A particle in a wavy disc with the harmonics 2 and 5

A hard wall follows (ρ cos t, ρ sin t), with ρ = 1 − 0.1 cos 2t + 0.05 cos 5t. Bound the lowest eigenvalue λ of the continuum −∇² inside.

Bounds, including those on the sums u and v, are rounded outwards (lower ones down, upper ones up). Percentages come from the printed bounds.

The area is 1.00625π, so Faber–Krahn gives λ ≥ 5.747. In polar coordinates, these two sums solve −∇²ψ = k²ψ exactly, for k = 2.41 and 2.47:

u = J₀(2.41r) − 0.29 J₂(2.41r) cos 2θ + 0.09 J₃(2.41r) cos 3θ − 0.16 J₄(2.41r) cos 4θ + 4.1 J₅(2.41r) cos 5θ − 0.73 J₆(2.41r) cos 6θ + 27 J₇(2.41r) cos 7θ
v = J₀(2.47r) + 0.01 J₁(2.47r) cos θ − 0.29 J₂(2.47r) cos 2θ + 0.11 J₃(2.47r) cos 3θ − 0.09 J₄(2.47r) cos 4θ + 3.7 J₅(2.47r) cos 5θ − 0.33 J₆(2.47r) cos 6θ + 23 J₇(2.47r) cos 7θ

Along the part of the wall that symmetry doesn't repeat, with each term rounded to four decimals and left out if that gives zero:

t | r | u on the wall | v on the wall
0° | 0.950 | 0.0612 − 0.1195 + 0.0160 − 0.0088 + 0.0538 − 0.0019 + 0.0117 = 0.0125 | 0.0306 + 0.0053 − 0.1224 + 0.0207 − 0.0054 + 0.0543 − 0.0010 + 0.0117 = −0.0062
15° | 0.926 | 0.0924 − 0.1008 + 0.0107 − 0.0040 + 0.0124 − 0.0026 = 0.0081 | 0.0620 + 0.0052 − 0.1034 + 0.0138 − 0.0025 + 0.0125 − 0.0026 = −0.0150
30° | 0.907 | 0.1186 − 0.0569 + 0.0037 − 0.0376 + 0.0015 − 0.0074 = 0.0219 | 0.0885 + 0.0048 − 0.0584 + 0.0023 − 0.0380 + 0.0008 − 0.0074 = −0.0074
45° | 0.965 | 0.0422 − 0.0117 + 0.0092 − 0.0408 + 0.0092 = 0.0081 | 0.0116 + 0.0037 − 0.0152 + 0.0056 − 0.0411 + 0.0092 = −0.0262
60° | 1.075 | −0.0924 + 0.0664 − 0.0210 + 0.0066 + 0.0468 − 0.0038 + 0.0133 = 0.0159 | −0.1224 + 0.0023 + 0.0674 − 0.0270 + 0.0040 + 0.0471 − 0.0019 + 0.0133 = −0.0172
75° | 1.135 | −0.1578 + 0.1187 − 0.0166 − 0.0079 + 0.1147 − 0.0365 = 0.0146 | −0.1863 + 0.0011 + 0.1200 − 0.0213 − 0.0048 + 0.1152 − 0.0365 = −0.0126
90° | 1.100 | −0.1204 + 0.1348 − 0.0143 + 0.0043 = 0.0044 | −0.1499 + 0.1366 − 0.0087 + 0.0022 = −0.0198
105° | 1.038 | −0.0495 + 0.1121 + 0.0138 − 0.0059 − 0.0776 + 0.0204 = 0.0133 | −0.0800 − 0.0012 + 0.1142 + 0.0178 − 0.0036 − 0.0781 + 0.0204 = −0.0105
120° | 1.025 | −0.0335 + 0.0641 + 0.0190 + 0.0057 − 0.0379 − 0.0029 − 0.0097 = 0.0048 | −0.0640 − 0.0024 + 0.0653 + 0.0245 + 0.0035 − 0.0382 − 0.0015 − 0.0097 = −0.0225
135° | 1.035 | −0.0460 + 0.0137 + 0.0117 + 0.0561 − 0.0146 = 0.0209 | −0.0765 − 0.0034 + 0.0177 + 0.0072 + 0.0564 − 0.0147 = −0.0133
150° | 0.993 | 0.0057 − 0.0623 + 0.0051 + 0.0570 + 0.0024 + 0.0136 = 0.0215 | −0.0250 − 0.0044 − 0.0637 + 0.0031 + 0.0575 + 0.0013 + 0.0137 = −0.0175
165° | 0.900 | 0.1270 − 0.0977 − 0.0100 − 0.0036 − 0.0109 + 0.0021 = 0.0069 | 0.0970 − 0.0053 − 0.1004 − 0.0130 − 0.0022 − 0.0110 + 0.0021 = −0.0328
180° | 0.850 | 0.1960 − 0.1054 − 0.0123 − 0.0059 − 0.0323 − 0.0010 − 0.0056 = 0.0335 | 0.1669 − 0.0057 − 0.1086 − 0.0160 − 0.0036 − 0.0326 − 0.0005 − 0.0056 = −0.0057

A fine grid with a bound on the second derivative proves u ≥ 0.0031 and v ≤ −0.0057 on the whole wall. As v(0) = 1, a nodal domain of v lies inside, so λ ≤ 2.47² = 6.1009. If u were negative somewhere inside, that nodal domain would have the level 2.41², and so by Faber–Krahn an area of at least 0.9957π. For r ≤ 0.15, |Jₘ(x)| ≤ (x/2)ᵐ/m! gives u ≥ J₀(0.3615) − 0.005 > 0. The remaining area 0.98375π is too small. So u is positive, and by Barta λ ≥ 2.41² = 5.8081. Linear programs for the coefficients, which must leave a margin for the gaps in the grid, give:

highest order | lower | upper | gap/upper | time
0 | 4.48 | 8.01 | 44% | 0.2 s
1 | 4.65 | 7.47 | 38% | 0.4 s
2 | 5.30 | 6.52 | 19% | 0.4 s
4 | 5.31 | 6.51 | 18% | 0.5 s
7 | 5.85 | 6.03 | 3.0% | 0.7 s
11 | 5.890 | 5.984 | 1.6% | 1.0 s
17 | 5.928 | 5.947 | 0.32% | 1.7 s

The best lower bound, 5.928, beats Faber–Krahn by 3.1%.